Handy–Bessis bounds for the asymmetric double well 2x⁸ + 0.1x⁷ + 6x⁵ + 0.5x² + 0.1x

A particle on the whole line has H = ½p² + V, with V = 2x⁸ + 0.1x⁷ + 6x⁵ + 0.5x² + 0.1x and ħ = m = 1. V has a local minimum of −6.22 at x ≈ −1.24; a local minimum of −0.00507 at x ≈ −0.103; a local maximum of 9.38×10⁻⁴ at x ≈ −0.278. Bound the lowest level, E₀.

Bounds, including derived ones, are rounded outwards (lower ones down, upper ones up). Widths come from the printed numbers.

The lowest state has no node, so μₜ = ∫xᵗψ dx are the moments of a positive measure. For a test function h, (H − E)h = R with
  R = −0.5h″ + (2x⁸ + 0.1x⁷ + 6x⁵ + 0.5x² + 0.1x − E)h.
At E = E₀, ∫Rψ dx = 0. Taking h = xᵗ gives
  2μₜ₊₈ + 0.1μₜ₊₇ + 6μₜ₊₅ + 0.5μₜ₊₂ + 0.1μₜ₊₁ − Eμₜ − 0.5t(t − 1)μₜ₋₂ = 0
With μ₀ = 1, in terms of E, μ₁, μ₂, μ₃, μ₄, μ₅, μ₆ and μ₇,
  μ₈ = 0.5E − 0.05μ₁ − 0.25μ₂ − 3μ₅ − 0.05μ₇
  μ₉ = (−10E + μ₁ + 200Eμ₁ − 15μ₂ − 100μ₃ + 60μ₅ − 1200μ₆ + μ₇)/400
  μ₁₀ = (4000 + 10E − μ₁ − 200Eμ₁ + 15μ₂ + 4000Eμ₂ − 300μ₃ − 2000μ₄ − 60μ₅ + 1200μ₆ − 24001μ₇)/8000
  μ₁₁ = (−4000 − 240010E + 264001μ₁ + 200Eμ₁ + 119985μ₂ − 4000Eμ₂ + 300μ₃ + 80000Eμ₃ − 6000μ₄ + 1400060μ₅ − 1200μ₆ + 48001μ₇)/160000

Their Hankel matrix must be positive. For instance,
  μ₆μ₈ − μ₇² = 0.5Eμ₆ − 0.05μ₁μ₆ − 0.25μ₂μ₆ − 3μ₅μ₆ − 0.05μ₆μ₇ − μ₇² ≥ 0
Where that fails, some h has R > 0, which the integral above forbids at E₀. At E = −3,
  h = x⁸ + 30x⁶ + 100x⁵ + 30x⁴ − 70x³ + 40x² + 80x + 61.4
  h″ = 56x⁶ + 900x⁴ + 2000x³ + 360x² − 420x + 80
  R = 2x¹⁶ + 0.1x¹⁵ + 60x¹⁴ + 209x¹³ + 70x¹² + 43x¹¹ + 673.5x¹⁰ + 344.1x⁹ − 271.2x⁸ + 299.14x⁷ + 567x⁶ + 636.4x⁵ − 347x⁴ − 1166x³ − 21.3x² + 456.14x + 144.2
R is positive, with minimum 1.7 at x ≈ −1.21. As h > 0 too, the local energy E + R/h exceeds E, and E₀ > −3 (Barta).
At E = 2,
  h = x⁶ + 2x⁵ − 10x⁴ − 15x³ + 40x² + 30x − 40
  h″ = 30x⁴ + 40x³ − 120x² − 90x + 80
  R = 2x¹⁴ + 4.1x¹³ − 19.8x¹² − 25x¹¹ + 90.5x¹⁰ + 4x⁹ − 166.5x⁸ + 237.1x⁷ + 173.2x⁶ − 252.5x⁵ + 23.5x⁴ + 29x³ − 37x² − 19x + 40
R is positive, with minimum 14 at x ≈ 0.718. Here h changes sign at x ≈ −1.48 and 0.825. Kept only where h < 0, so that hR < 0, the test function is a trial state of energy below E, so E₀ < 2.
The table has the best bounds found as more moments are used, each with an exactly checked h. Diagonalization guides the search for E. The interval's width is relative to the first excitation energy, E₁ − E₀ ≈ 2.80.

moments up to | matrix size | E₀ | width | seconds
x⁸ | 5 | ≥ −6.3 | — | 0.02
x¹⁰ | 6 | ≥ −6.3 | — | 0.03
x¹² | 7 | ≥ −4.6 | — | 0.04
x¹⁴ | 8 | [−2.9, 0.9] | 1.4 | 0.06
x¹⁶ | 9 | [−2.3, 0.6] | 1.0 | 0.07
x²⁰ | 11 | [−1.68, −0.76] | 0.33 | 0.09
x²⁴ | 13 | [−1.32, −1.08] | 0.086 | 0.1
x²⁸ | 15 | [−1.221, −1.166] | 0.020 | 0.2
x³² | 17 | [−1.208, −1.1957] | 0.0044 | 0.3
x⁴⁰ | 21 | [−1.19986, −1.19936] | 1.8×10⁻⁴ | 0.5

Any positive factor may multiply both the measure and the test function, which changes the recursion. With moments up to x²⁴, and factors scaled to the diagonalized state's size:

factor | E₀ | width
exp(−0.1x²) | [−1.31, −1.06] | 0.089
exp(−0.3x²) | [−1.28, −1.04] | 0.086
exp(−0.6x²) | [−1.27, −1.04] | 0.082
exp(−0.04x⁴) | [−1.28, −1.08] | 0.071
exp(−0.1x⁴) | [−1.238, −1.10] | 0.049
exp(−0.2x⁴) | [−1.224, −1.14] | 0.030

With the factor exp(−0.2x⁴),
  R = −0.5h″ + 0.8x³h′ + (2x⁸ + 0.1x⁷ − 0.32x⁶ + 6x⁵ + 1.7x² + 0.1x − E)h
  2μₜ₊₈ + 0.1μₜ₊₇ − 0.32μₜ₊₆ + 6μₜ₊₅ + 0.1(8t + 17)μₜ₊₂ + 0.1μₜ₊₁ − Eμₜ − 0.5t(t − 1)μₜ₋₂ = 0
At E = −2,
  h = x⁸ + 2x⁷ − 2x⁶ − 4x⁵ + x⁴ + 2x³ + 2x² + 0.5x + 1.4
  h′ = 8x⁷ + 14x⁶ − 12x⁵ − 20x⁴ + 4x³ + 6x² + 4x + 0.5
  h″ = 56x⁶ + 84x⁵ − 60x⁴ − 80x³ + 12x² + 12x + 4
  R = 2x¹⁶ + 4.1x¹⁵ − 4.12x¹⁴ − 2.84x¹³ + 14.24x¹² − 6.62x¹¹ − 12.02x¹⁰ + 21.26x⁹ + 3.41x⁸ − 7.02x⁷ − 24.948x⁶ − 33.3x⁵ + 38.8x⁴ + 45.45x³ + 0.43x² − 4.86x + 0.8
R is positive, with minimum 0.11 at x ≈ −1.28. Also h > 0, so E₀ > −2.

moments up to | E₀ with this factor | width | seconds
x⁸ | ≥ −5.6 | — | 0.02
x¹⁰ | [−4.0, 3.4] | 2.6 | 0.04
x¹² | [−4.0, 0.8] | 1.7 | 0.04
x¹⁴ | [−3.0, −0.01] | 1.1 | 0.05
x¹⁶ | [−1.8, −0.04] | 0.63 | 0.06
x²⁰ | [−1.44, −1.06] | 0.14 | 0.1
x²⁴ | [−1.224, −1.14] | 0.030 | 0.1
x²⁸ | [−1.210, −1.1954] | 0.0052 | 0.2
x³² | [−1.2002, −1.1977] | 8.9×10⁻⁴ | 0.3
x⁴⁰ | [−1.199513, −1.199450] | 2.3×10⁻⁵ | 0.6

E₀ is concave in the coefficient of x⁸ in V, with slope ⟨x⁸⟩. The same method gives E₀ ≥ −1.231956 at 1.99 and E₀ ≥ −1.167708 at 2.01. The chords to E₀ ≤ −1.199450 at 2 put ⟨x⁸⟩ in [3.174, 3.251], and diagonalization gives 3.212.

Let E* be the lowest level for V = 2x⁸ + 0.1x⁷ + 3x⁵ + 0.5x² + 0.1x. With test functions exp(−0.2x⁴) h,
  R = −0.5h″ + 0.8x³h′ + (2x⁸ + 0.1x⁷ − 0.32x⁶ + 3x⁵ + 1.7x² + 0.1x − E)h
  2μₜ₊₈ + 0.1μₜ₊₇ − 0.32μₜ₊₆ + 3μₜ₊₅ + 0.1(8t + 17)μₜ₊₂ + 0.1μₜ₊₁ − Eμₜ − 0.5t(t − 1)μₜ₋₂ = 0
  μ₈ = 0.5E − 0.05μ₁ − 0.85μ₂ − 1.5μ₅ + 0.16μ₆ − 0.05μ₇
  μ₉ = (−50E + 5μ₁ + 1000Eμ₁ − 15μ₂ − 2500μ₃ + 150μ₅ − 3016μ₆ + 325μ₇)/2000
At E = −0.1,
  h = 1
  h′ = 0
  h″ = 0
  R = 2x⁸ + 0.1x⁷ − 0.32x⁶ + 3x⁵ + 1.7x² + 0.1x + 0.1
R is positive, with minimum 0.099 at x ≈ −0.0294. Also h > 0, so E* > −0.1.
At E = 1.3,
  h = x⁴ − 10x³ + 30x² + 30x − 50
  h′ = 4x³ − 30x² + 60x + 30
  h″ = 12x² − 60x + 60
  R = 2x¹² − 19.9x¹¹ + 58.68x¹⁰ + 69.2x⁹ − 136.6x⁸ + 75.4x⁷ + 110.9x⁶ − 190.9x⁵ + 96.7x⁴ + 91x³ − 127x² − 14x + 35
R is positive, with minimum 0.50 at x ≈ 0.732. Here h changes sign at x ≈ −1.42 and 0.984, so E* < 1.3.
Moments up to x⁴⁰ put E* in [0.71159877, 0.7116008], and E* − E₀ in [1.9110487, 1.9111138].